The 5pπ level of Be³⁺ beside an antiproton at R = 2.5 bohr

An electron in ℝ³ has H = −½Δ − 4/r_A + 1/r_B in atomic units, with A and B fixed 2.5 apart. In ξ = (r_A+r_B)/2.5 and η = (r_B−r_A)/2.5, 5pπ has axial angular momentum m = 1, 3 nodes in ξ and no node in η. We enclose the 5pπ eigenvalue E.

Bounds are rounded outwards (lower ones down, upper ones up). Gaps and percentages come from the printed numbers, unless stated otherwise.

At R = 0 the level is the 5p state of charge 3, at −9/50. At large R, 5pπ becomes A's n = 5 parabolic state with n₁ = 3, n₂ = 0, at −8/25.

With E = −(8/25)p², 2r_Ar_B(H−E) splits into
X = −∂(ξ²−1)∂ + 1/(ξ²−1) + p²(ξ²−1) − 7.5ξ on ξ > 1 and Y = −∂(1−η²)∂ + 1/(1−η²) + p²(1−η²) − 12.5η on |η| < 1.
Let α be X's fourth eigenvalue, and β Y's lowest. Both grow with p, and they cancel at the p of 5pπ. So any p and λ with α ≥ λ ≥ −β prove E ≥ −(8/25)p², and the reverse inequalities prove the reverse.

For a lower bound take p = 0.9 and λ = 3, and put ν = 7.5/2p = 25/6 and x = 1.8(ξ−1). Expand in Laguerre functions, f = √x e^(−x/2) Σ cₖLₖ⁽¹⁾(x), whose squared norms go as the binomials C(k+1,1). X is the diagonal 3.6(k+1) − ν(ν−1) − 7.5, plus D†D with D = x d/dx + x/2 − 19/6, minus 0.9/(x+3.6). D†D is a sum of squares that link neighbouring k. The last term is −1/4 plus more squares, since f²x/(x+3.6) is the minimum of (f−d)² + xd²/3.6 over a second series d with coefficients dₖ. Dropping the squares that reach k ≥ 6 can only lower X − 3. It leaves a diagonal tail ≥ 1.25 and this form, exact in the proof and rounded here:
−20.34c₀² − 33.49c₁² − 39.43c₂² − 38.18c₃² − 29.72c₄² − 14.07c₅² + (2.667c₀ + 2c₁)² + 2(1.667c₁ + 3c₂)² + 3(0.6667c₂ + 4c₃)² + 4(−0.3333c₃ + 5c₄)² + 5(−1.333c₄ + 6c₅)² + 0.25(c₀ − d₀)² + 0.5(c₁ − d₁)² + 0.75(c₂ − d₂)² + (c₃ − d₃)² + 1.25(c₄ − d₄)² + 1.5(c₅ − d₅)² + 0.1389(d₀ − d₁)² + 0.4167(d₁ − d₂)² + 0.8333(d₂ − d₃)² + 1.389(d₃ − d₄)² + 2.083(d₄ − d₅)².
Gaussian elimination, here and below on the exact form, gives the pivots 0.389 (d₀), −13.1 (c₀), 1.01 (d₁), −21.6 (c₁), 1.83 (d₂), −15.1 (c₂), 2.85 (d₃), 15.0 (c₃), 4.02 (d₄), 76.9 (c₄), 2.50 (d₅), 145 (c₅). Each negative one counts an eigenvalue under λ, and with 3 negative pivots, α ≥ 3.

On series Σ (2l+1)uₗPₗ⁽¹⁾(η) of associated Legendre functions, Y + 3 has the form Σ C(l+1,2)[(2l+1)(l²+l−9.5)uₗ² + 12.5(l+2)(uₗ−uₗ₊₁)² + 0.81(l+2)(l+3)(uₗ−uₗ₊₂)²/(2l+3)]. Dropping the squares that reach l ≥ 5 leaves a tail ≥ 20.5 and this symmetric 4×4 band matrix:
l | diagonal | to l+1 | to l+2 | pivot
1 | 16.94 | −37.5 | −1.944 | 16.9
2 | 141.9 | −150 | −6.943 | 58.9
3 | 631.9 | −375 | – | 228
4 | 1327 | – | – | 648
With no negative pivot, β ≥ −3 and E ≥ −(8/25)(0.9)² ≥ −0.260.

For an upper bound keep every square, but set the coefficients with k ≥ 6 or l ≥ 5 to zero, which can only raise α and β. At p = 0.81, λ = 2.5 and ν = 125/27, X − 2.5 gives
−23.81c₀² − 41.15c₁² − 52.00c₂² − 56.38c₃² − 54.27c₄² − 45.68c₅² + (3.130c₀ + 2c₁)² + 2(2.130c₁ + 3c₂)² + 3(1.130c₂ + 4c₃)² + 4(0.1296c₃ + 5c₄)² + 5(−0.8704c₄ + 6c₅)² + 6(−1.870c₅)² + 0.25(c₀ − d₀)² + 0.5(c₁ − d₁)² + 0.75(c₂ − d₂)² + (c₃ − d₃)² + 1.25(c₄ − d₄)² + 1.5(c₅ − d₅)² + 0.1543(d₀ − d₁)² + 0.4630(d₁ − d₂)² + 0.9259(d₂ − d₃)² + 1.543(d₃ − d₄)² + 2.315(d₄ − d₅)² + 3.241d₅²,
with pivots 0.404 (d₀), −13.9 (c₀), 1.06 (d₁), −25.0 (c₁), 1.94 (d₂), −23.3 (c₂), 3.03 (d₃), 0.0716 (c₃), −1.25 (d₄), 331 (c₄), 6.50 (d₅), 151 (c₅), so α < 2.5. Y + 2.5 gives Σ C(l+1,2)[(2l+1)(l²+l−10)uₗ² + 12.5(l+2)(uₗ−uₗ₊₁)² + 0.6561(l+2)(l+3)(uₗ−uₗ₊₂)²/(2l+3)], which is about −2.0 at (u₁, u₂, u₃, u₄) = (26, 11, 3, 1). So β < −2.5 and E < −0.209.

Keeping N Laguerre and L Legendre terms, and tuning p, gives these bounds on E. The spreads are the distances between the two bounds on α, and on β, at the true p.
N | L | α spread | β spread | lower | upper | gap/(−E) | time
0 | 0 | – | – | −0.641 | none | – | 6 ms
5 | 2 | 7 | 6 | −0.340 | −0.198 | 67% | 9 ms
6 | 4 | 4 | 0.1 | −0.246 | −0.211 | 17% | 9 ms
8 | 4 | 0.0003 | 0.1 | −0.2131 | −0.2114 | 0.80% | 8 ms
8 | 6 | 0.0003 | 0.0002 | −0.2115805 | −0.2115752 | 0.0025% | 9 ms
10 | 8 | 2×10⁻⁵ | 4×10⁻⁸ | −0.21157650 | −0.21157620 | 0.00014% | 10 ms
13 | 8 | 1×10⁻⁶ | 4×10⁻⁸ | −0.211576301 | −0.211576287 | 6.6×10⁻⁶% | 10 ms
The first row, with no squares, solves 16p + 3.75/p − 14.0625/p² = 18.25. With long cuts but one whole group of squares omitted, the bound is −0.398 without D†D (88% too low), −0.320 without 12.5(1−η) (51% too low), −0.2163 without p²(1−η²) (2.2% too low) and −0.2129 without the differences of the dₖ (0.63% too low).

Uncertified, the eigenfunctions of X and Y for 5pπ have ⟨ξ⟩ = 3.947, ⟨ξ²⟩ = 26.90, ⟨η⟩ = 0.611 and ⟨η²⟩ = 0.438. So ⟨1/r_A⟩ = (4/5)(3.947 + 0.611)/(26.90 − 0.438) = 0.138, ⟨1/r_B⟩ = (4/5)(3.947 − 0.611)/(26.90 − 0.438) = 0.101. Their unrounded values give ⟨−½Δ⟩ = 0.239 and, by the virial theorem, dE/dR = −0.011.

Changing B's charge at R = 2.5, cuts that reach a gap of 0.01% before rounding give:
Z_B | p | N | L | E
0 | 1.0 | 7 | 6 | [−0.32001, −0.31999]
−0.25 | 0.95 | 7 | 6 | [−0.29152, −0.29150]
−0.5 | 0.91 | 8 | 6 | [−0.26393, −0.26392]
−0.75 | 0.86 | 8 | 6 | [−0.23728, −0.23727]
−1 | 0.81 | 8 | 6 | [−0.21159, −0.21157]
−1.25 | 0.76 | 8 | 6 | [−0.18687, −0.18685]
−1.5 | 0.71 | 8 | 6 | [−0.16317, −0.16315]